Young-diagram inequalities for the SU(3) J₁–J₃ chain

For each n ∈ ℤ, the site aₙ has three states (colours), P swaps two sites, and

H = Σₙ [P(aₙ, aₙ₊₁) + 2 P(aₙ, aₙ₊₃)].

Bound the ground-state energy per site, e, in exact rationals.

Bounds are rounded outwards (lower ones down, upper ones up). The gap and percentages come from the printed bounds.

Averaged over n, let x = ⟨P(aₙ, aₙ₊₁)⟩ and y = ⟨P(aₙ, aₙ₊₃)⟩, so that e = x + 2y. A block here is two groups of sites, with one coupling inside each and one between them. The sum P(A) of all swaps in a group equals Σ(column − row) over the boxes of its Young diagram, which has at most three rows and is written by row lengths. The swaps across are P(A; B) = P(A ∪ B) − P(A) − P(B), and α⊗β → γ gives the diagrams of A, B and A ∪ B. A block's lowest level is a linear inequality on the means, and a linear program combines these.

Single bonds give x ≥ −1 and y ≥ −1, so e ≥ −1 − 2 = −3. Such blocks of three gain nothing in x and y alone.

Blocks of four sites:
- P(a₁, a₅; a₂, a₄) is least for [11]⊗[2] → [211], at −2 + 1 − 1 = −2, tied with [2]⊗[11] → [211] and [2]⊗[2] → [22], so x + y ≥ −1 (the last optimum had −2).
Then e = (x + y) + y ≥ −1 − 1 = −2. An optimal point is x = 0, y = −1. Such blocks of five or six gain nothing in x and y alone.

All two-group blocks of up to six among seven consecutive sites, with 6 unknowns, stay at −2.

From above, take products of antisymmetrized blocks. A swap is −1 inside one, and between blocks its mean is the chance of equal colours. Periods of 1, 2, 3 and 4 sites were searched.
- Single sites, repeated every two sites: give colour 1 to a₁ and colour 2 to a₂. Then x = 0 and y = 0, so e ≤ 0.
- Pairs, repeated every four sites: antisymmetrize a₁a₄ in colours {1, 2} and a₃a₆ in colours {1, 3}. Then x = (2×1/4 + 2×1/2)/4 = 3/8 and y = (−2×1 + 2×1/4)/4 = −3/8, so e ≤ −3/8 = −0.375.
- Up to three sites: nothing lower was found.

Numerically, weighted clusters of 9 sites certify e ≥ −1.777 (5 s), and a matrix-product state of bond dimension 32 certifies e ≤ −0.989 (3 s). The gap between the rational bounds −2 and −3/8 is 1.63, about 82% of the best upper bound's depth below the infinite-temperature energy of 1.

The matrix-product state has x = 0.038 and y = −0.514 (uncertified).

With coupling J on the y bonds, e = x + Jy. Other blocks then matter too:
- P(a₁, a₃; a₂, a₄) is least for [11]⊗[2] → [211], at −2 + 1 − 1 = −2, tied with [2]⊗[11] → [211] and [2]⊗[2] → [22], so 3x + y ≥ −2.

J | optimal x, y | e ≥
0 to 1/3 | −1, 1 | −1 + J
1/3 to 1 | −1/2, −1/2 | −1/2 − (1/2)J
1 to 4 | 0, −1 | −J